Gap of an XYZ ferromagnet at its factorizing field on the stack of honeycomb layers

Spins ½ sit on the stack of honeycomb layers (each site has 3 in-plane bonds and 2 interlayer bonds). H sums a term h over the bonds: P + 2Q on in-plane bonds and (1/2)P + (1/2)Q on interlayer bonds, where P projects on 3|↑↑⟩ − 4|↓↓⟩ and Q on the singlet. Bound the least nonzero level Δ in the limit of large tori.

All bounds are rounded outwards (lower ones down, upper ones up). The percentage width comes from the printed bounds.

In Pauli matrices, h = 3/4 − (37/50)XX′ − (13/50)YY′ − (1/4)ZZ′ − (7/100)(Z + Z′) on in-plane bonds and h = 1/4 − (49/200)XX′ − (1/200)YY′ − (7/200)(Z + Z′) on interlayer bonds. The two uniform products of |↑⟩ ± (√3/2)|↓⟩ have zero energy, and overlap by 1/7 per site.

Upper bounds. Call one ground state's spin 0 and the orthogonal spin 1. Then h on in-plane bonds gives 01 the energy 37/25 and 11 the energy 1/25, with amplitude −13/25 for 01 ↔ 10 and −2√3/25 for 01 ↔ 11; h on interlayer bonds gives 01 the energy 49/100 and 11 the energy 1/50, with amplitude −1/100 for 01 ↔ 10 and −√3/25 for 01 ↔ 11. Waves of a few flips become orthogonal to both ground states on large tori. One flip spread evenly over all sites costs 3 × 24/25 + 2 × 12/25 = 96/25. The normalized uniform waves of one flip, two on in-plane bonds and two on interlayer bonds have the matrix [[96/25,−6√2/25,−2√3/25], [−6√2/25,198/25,0], [−2√3/25,0,247/25]], whose lowest level gives Δ ≤ 3.81. Bloch waves of all configurations within 1 move of one flip (7 per cell, 0.02 s) give 3.81, and 99.3% of the best one's weight is on single flips. Allowing up to 4 moves gains nothing in the first 3 digits.

Lower bounds come from H² ≥ γH. In H², products of disjoint bonds are ≥ 0, and adjacent ones obey {h,h′} ≥ −c(h + h′), with c set by the worse parity sector of three spins:
in-plane then in-plane, on ↓↑↑, ↑↓↑, ↑↑↓, ↓↓↓: h + h′ = [[34,−25,0,−12], [−25,50,−25,0], [0,−25,34,−12], [−12,0,−12,32]]/25, {h,h′} = [[450,−850,769,−492], [−850,1250,−850,600], [769,−850,450,−492], [−492,600,−492,512]]/625, c = 319/850
in-plane then interlayer, on ↓↑↑, ↑↓↑, ↑↑↓, ↓↓↓: h + h′ = [[118,−100,0,−24], [−100,125,−25,0], [0,−25,61,−48], [−24,0,−48,96]]/100, {h,h′} = [[900,−1075,913,−984], [−1075,1250,−850,900], [913,−850,450,−684], [−984,900,−684,1024]]/2500, c = 0.1379 ≤ 0.138
interlayer then interlayer, on ↑↑↑, ↓↓↑, ↓↑↓, ↑↓↓: h + h′ = [[36,−24,0,−24], [−24,57,−25,0], [0,−25,50,−25], [−24,0,−25,57]]/100, {h,h′} = [[648,−1032,1200,−1032], [−1032,1600,−1425,1201], [1200,−1425,1250,−1425], [−1032,1201,−1425,1600]]/10000, c = 7/100
Also h ≤ h² ≤ 2h on in-plane bonds and h² = (1/2)h on interlayer bonds. So the weakest bonds, the in-plane ones, are left with γ = 1 − 4 × 319/850 − 4 × 0.138 ≈ −1.1, which proves nothing.

Knabe's argument squares the star of bonds at each site, which counts each adjacent pair once and each h² twice. The star of 5 has gap ≥ 0.488. Then the weakest bonds, the in-plane ones, are left with γ = 0.488 + 0.488 − 2 ≈ −1.0, which proves nothing.
The squares of bonds have gap ≥ 0.927 (a root of 2500x⁴ − 23750x³ + 74804x² − 93677x + 39633). Square each instead, correct the count of h², and pay c for the adjacent pairs left over. Then the weakest bonds, the in-plane ones, are left with γ = 2 × 0.927 − 2 − 4 × 319/850 ≈ −1.6, which proves nothing.

A semidefinite program instead splits H² − γH, sharing out its nearby products and each P and Q among clusters so that every cluster's operator is ≥ 0:
clusters added | shapes so far | unknown weights | Δ ≥ | seconds
three connected sites | 3 | 8 | fails (≈ −0.32) | 0.02
a site with its neighbours and all their mutual bonds | 4 | 15 | 0.474 | 0.05
loops of 4 and 6 sites | 6 | 27 | 1.82 | 0.1
all connected sets of 4 | 16 | 90 | 1.82 | 0.2
all connected sets of 5 | 46 | 449 | 1.90 | 1
two loops with a common bond, up to 7 sites | 48 | 477 | 3.67 | 1
Without the products of disjoint bonds, the last row would give 0.476.

So 3.67 ≤ Δ ≤ 3.81, a width of 3.7% of the upper bound.